Stretching zero-point energy of cyclobutanol

Consider the 8 bonds to hydrogen of cyclobutanol (SMILES OC1CCC1), in one puckered conformation, with the dihedral H–C–O–H near 50°, leaving out all other motion: 1 is C–H (1.109 Å, a = 2.01 Å⁻¹); 2 is C–H (1.102 Å, a = 1.95 Å⁻¹); 3 is C–H (1.101 Å, a = 1.95 Å⁻¹); 4 is C–H (1.101 Å, a = 1.95 Å⁻¹); 5 is C–H (1.100 Å, a = 1.95 Å⁻¹); 6 is C–H (1.101 Å, a = 1.95 Å⁻¹); 7 is C–H (1.101 Å, a = 1.94 Å⁻¹); 8 is O–H (0.966 Å, a = 2.36 Å⁻¹). With Δrᵢ a bond's extension and aᵢ its Morse parameter, let xᵢ = aᵢΔrᵢ ∈ ℝ, pᵢ = −i∂/∂xᵢ and yᵢ = 1 − exp(−xᵢ). Wilson's kinetic matrix and B3LYP/def2-SVP force constants, rounded and without couplings under 0.4%, give symmetric matrices g and f. In cm⁻¹, H = p·gp + y·fy, with

p·gp = 73.3p₁² + 68.9(p₂² + p₃² + p₄² + p₅² + p₆²) + 68.2p₇² + 99p₈² − 3.5(p₂p₃ + p₆p₇) − 3.4p₄p₅,
y·fy = 30600y₁² + 34600y₂² + 34800y₃² + 34700y₄² + 35000y₅² + 34900y₆² + 35200y₇² + 37000y₈² + 380y₂y₃ + 520y₄y₅ + 390y₆y₇.

Bound its lowest eigenvalue E. All claims are about this model, not about experiment.

Bounds, including any figure marked "at least", are rounded outwards (lower ones down, upper ones up); within lower bounds, ε and d·η/2 are rounded up, and the bonds' energies down. The percentages below come from the printed numbers.

Uncoupled, each bond would be a Morse oscillator with energy √(gᵢᵢfᵢᵢ) − gᵢᵢ/4, in all 1479.3332 + 1526.7763 + 1531.2323 + 1529.0059 + 1535.6755 + 1533.4555 + 1532.3499 + 1889.1465 = 12556.9751. Since |2gᵢⱼpᵢpⱼ| ≤ ε(gᵢᵢpᵢ² + gⱼⱼpⱼ²) for ε = |gᵢⱼ|/√(gᵢᵢgⱼⱼ), and likewise for f, paying for the cross terms leaves the shares (1, 0.974, 0.974, 0.975, 0.975, 0.974, 0.974, 1) of the gᵢᵢ and (1, 0.994, 0.994, 0.992, 0.992, 0.994, 0.994, 1) of the fᵢᵢ. So E ≥ 1479.33 + 1502.44 + 1506.82 + 1503.86 + 1510.42 + 1509.01 + 1507.92 + 1889.14 = 12408.94, and with one quantum in bond 1 the next level is at least 15257.65.

Completing a square with any vector field F(x) gives p·gp ≥ div F − F·g⁻¹F. Take F = N(y − η) for a matrix N with diagonal d, so that div F = Σdᵢ(1 − yᵢ), and put η = f⁻¹d/2. What remains is a quadratic form, and

E ≥ tr N − d·η/2 whenever f − Nᵀg⁻¹N ⪰ 0.

For N = diag(1497.6, 1528.4, 1532.8, 1532.7, 1539.3, 1535, 1533.7, 1913.8) that matrix has the pivots 2.38, 674, 3.65, 584, 2.54, 680, 2.51, 3.73, and E ≥ 12613.3 − 143.65. The choice N = √(gf) makes the matrix vanish. Its trace is half the sum of the harmonic frequencies 2995.3, 3061.0, 3068.7, 3071.2, 3123.2, 3126.2, 3130.7, 3827.8, which before their rounding is at least 12702.0818. It has d = (1497.66, 1543.82, 1548.27, 1546.03, 1552.70, 1550.49, 1549.21, 1913.90) and η = (0.0245, 0.0222, 0.0221, 0.0221, 0.0220, 0.0221, 0.0219, 0.0259), whose unrounded values give d·η/2 ≤ 145.5925.

From above, take the product of exp(−bᵢ(1 − mᵢ)xᵢ + bᵢyᵢ), with b = (20.43, 22.41, 22.47, 22.44, 22.54, 22.51, 22.72, 19.33) and means ⟨y⟩ = m = (0.0245, 0.0222, 0.0221, 0.0221, 0.022, 0.0221, 0.0219, 0.0259). Its energy is 6205.85 (kinetic) + 6206.08 (variances) + 145.68 (m·fm). Ritz's method multiplies it by polynomials in y. Each distance below is to the best opposite bound, 12556.497893 or 12556.497894, relative to the anharmonic correction 145.5925.

method | bound | distance | time
N diagonal | ≥ 12469.65 | 60% | 40 ms
N on bonds that meet (14 entries) | ≥ 12556.4893 | 0.0059% | 40 ms
N full (64 entries) | ≥ 12556.4893 | 0.0059% | 10 ms
degree 0 (1 function) | ≤ 12557.7 | 0.83% | 50 ms
degree 2 (45 functions) | ≤ 12556.515 | 0.012% | 60 ms
degree 4 (495 functions) | ≤ 12556.497911 | 1.2×10⁻⁵% | 80 ms
degree 6 (3003 functions) | ≤ 12556.497894 | 6.9×10⁻⁷% | 200 ms

Temple's inequality, with the variance 0.001300 at degree 6 and the next level's bound 15257.65, gives E ≥ 12556.497893. That beats the full N. So 12556.497893 ≤ E ≤ 12556.497894 for cyclobutanol, and the uncoupled value is too high by at least 0.47.

Forcing some entries of N to zero, and maximizing its trace again, shows what the 5 kinds of pair with the largest |NᵢⱼNⱼᵢ| are worth; the loss is the fall in the lower bound. Couplings are relative to the geometric mean of the diagonal, and the correlation of the y's is the Ritz state's.

pairs | bonds | in g | in f | correlation | loss
(6,7) | C–H, C–H | −0.026 | 0.006 | −0.015 | 30
(2,3) | C–H, C–H | −0.025 | 0.005 | −0.015 | 30
(4,5) | C–H, C–H | −0.025 | 0.007 | −0.016 | 26
(1,2) | C–H, C–H | 0 | 0 | 0.000 | <0.3
(1,3) | C–H, C–H | 0 | 0 | 0.000 | <0.3

For other masses, recalculate the full N, and the Ritz value at degree 6 with b and m adapted to the new g. A deuteron on bond 1 makes g₁₁ = 39.54 and 12167.236 ≤ E ≤ 12167.246. A deuteron on bond 2 makes g₂₂ = 37.12 and 12153.520 ≤ E ≤ 12153.530. A deuteron on bond 3 makes g₃₃ = 37.12 and 12152.334 ≤ E ≤ 12152.344. A deuteron on bond 4 makes g₄₄ = 37.12 and 12152.912 ≤ E ≤ 12152.922. A deuteron on bond 5 makes g₅₅ = 37.12 and 12151.138 ≤ E ≤ 12151.148. A deuteron on bond 6 makes g₆₆ = 37.12 and 12151.740 ≤ E ≤ 12151.750. A deuteron on bond 7 makes g₇₇ = 36.75 and 12152.109 ≤ E ≤ 12152.119. A deuteron on bond 8 makes g₈₈ = 52.46 and 12047.432 ≤ E ≤ 12047.442. In this model deuterium therefore prefers bond 8 (O–H), by at least 100 cm⁻¹.

Gaps and ratios use the printed bounds unless stated. Intermediate decimals and uncertified values are each rounded from full precision. The final lower bound is from Temple's inequality.